Density-matrix conditions for a wheel with 8 spokes in the Hubbard model

The nine sites have one orbital each, and the 16 bonds are 1–2–…–9, 1–8, 1–9, 2–9, 3–9, 4–9, 5–9, 6–9 and 7–9. The Hamiltonian is H = −t Σ hᵢⱼ + U Σ nᵢ↑nᵢ↓, where hᵢⱼ = Σσ (c†ᵢσ cⱼσ + h.c.) hops along a bond. Here t = −1 and U = 3, so energies are in units of |t|.

We bound E₀, the lowest energy of this finite lattice model with seven electrons and any spin, by minimizing ⟨H⟩ under conditions that every two-electron density matrix obeys. The dual solutions are verified in interval arithmetic.

Bounds are rounded outwards (lower ones down, upper ones up). Gaps, gains and their percentages come from the printed numbers.

The one-electron levels are −2 (twice), −1.414 (twice), 0 (twice), 1.414 (twice) and 4, so seven free electrons leave an open shell, with three in the two orbitals at −1.414. The best determinant found gives E₀ ≤ −8.238 and a Lanczos vector of spin 1/2 over 10,584 determinants gives E₀ ≤ −9.048, a correlation energy of 0.810.

Averaged over spin rotations and the 16 permutations of the sites that preserve H, the one- and two-electron density matrices have 153 distinct entries, which fix ⟨H⟩ and are tied by ⟨Σnᵢ⟩ = 7 and ⟨c†c(Σnᵢ − 7)⟩ = 0. Condition D asks for ⟨A†A⟩ ≥ 0 for every combination A of products cc, which gives blocks of 45 singlet and 36 triplet pairs. Alone, it lets all 21 electron pairs take the ground state of two electrons with the one-body terms divided by 6. That energy is at least −0.6219 for a singlet and −0.6667 for a triplet, so E₀ ≥ 21×(−0.6667) = −14.0007. This puts 3.50 electrons in one orbital.

Q does the same for c†c†, and G for c†c less a constant, with 81 charge and 81 spin operators. T1 and T2 ask for ⟨A†A + AA†⟩ ≥ 0 with A made of ccc or of c†cc, in which three-electron terms cancel; T2 has 729 spin-½ and 324 spin-3/2 operators. Symmetry splits the blocks further.

conditions | largest block | seconds | E₀ ≥ | gap/correlation energy
DQ | 15 | 0.1 | −10.438 | 172%
DG | 21 | 0.2 | −9.574 | 65%
DQG | 21 | 0.3 | −9.461 | 51%
DQG + T1 | 60 | 1 | −9.358 | 38%
DQG + T2 terms within a bond | 27 | 0.4 | −9.461 | 51%
DQG + T2 terms on any two sites | 57 | 0.6 | −9.452 | 50%
DQG + T1 + T2 | 183 | 9.7 | −9.242 | 24%
DQG at Sᶻ = ½, without the spin average | 41 | 1.8 | −9.408 | 44%

The optima found violate the missing conditions by these lowest eigenvalues, for A with a unit vector of coefficients over distinct products of spin orbitals.

optimum | Q (singlet, triplet) | G (charge, spin) | T1 (spin ½, 3/2) | T2 (spin ½, 3/2)
D | −2.5, −0.75 | −8.8, −1.8 | −2.5, −0.75 | −8.8, −1.8
DQ | imposed | −0.15, −0.19 | −0.061, −0.045 | −0.23, −0.22
DG | −0.11, ≥ 0 | imposed | −0.12, −0.0096 | −0.14, −0.031
DQG | imposed | imposed | −0.032, −0.010 | −0.043, −0.026
DQG + T1 | imposed | imposed | imposed | −0.017, −0.013

A most violated T2 operator at the DQG optimum has 0.5%, 64.8% and 34.7% of its weight on one, two and three sites. Of the 0.219 that T1 and T2 gain together, T1 alone brings 47% and T2 within bonds 0%. Taking one block out of DQG lowers its unrounded bound by 0.334 for D's singlets, 0.257 for G's spin block, 0.113 for Q's singlets, 0.097 for D's triplets and 0.023 for G's charge block, and by under 0.001 for Q's triplets. Some of the uncertified optimal moments compare with the symmetry-averaged trial state's as follows.

moment | DQ | DQG | all five | trial state
⟨n₁⟩ | 0.754 | 0.744 | 0.742 | 0.735
⟨n₉⟩ | 0.965 | 1.052 | 1.061 | 1.120
⟨n₁↑n₁↓⟩ | 0.017 | 0.038 | 0.048 | 0.056
⟨n₉↑n₉↓⟩ | 0.088 | 0.209 | 0.221 | 0.276
⟨h₁₂⟩ | −0.850 | −0.773 | −0.780 | −0.754
⟨h₁₉⟩ | −0.539 | −0.603 | −0.604 | −0.649
⟨S₁·S₂⟩ | −0.199 | −0.097 | −0.093 | −0.073
⟨S₁·S₉⟩ | −0.084 | −0.050 | −0.054 | −0.055
natural occupation 3 | 1.582 | 1.433 | 1.455 | 1.435
natural occupation 4 | 1.582 | 1.433 | 1.455 | 1.435
natural occupation 5 | 0.090 | 0.158 | 0.151 | 0.130

As U varies, the first three rungs give these lower bounds.

U | best determinant | trial spin | E₀ ≤ | DQ | DG | DQG | last gap/correlation energy
−4 | −18.432 | 1/2 | −19.696 | −85.835 | −20.920 | −20.911 | 96%
1 | −10.841 | 1/2 | −10.944 | −11.267 | −11.057 | −11.006 | 60%
2 | −9.481 | 1/2 | −9.881 | −10.731 | −10.180 | −10.097 | 54%
4 | −7.347 | 1/2 | −8.417 | −10.255 | −9.159 | −9.046 | 59%
8 | −5.887 | 1/2 | −7.099 | −9.904 | −8.405 | −8.298 | 99%
16 | −5.432 | 1/2 | −6.255 | −9.676 | −8.014 | −7.868 | 196%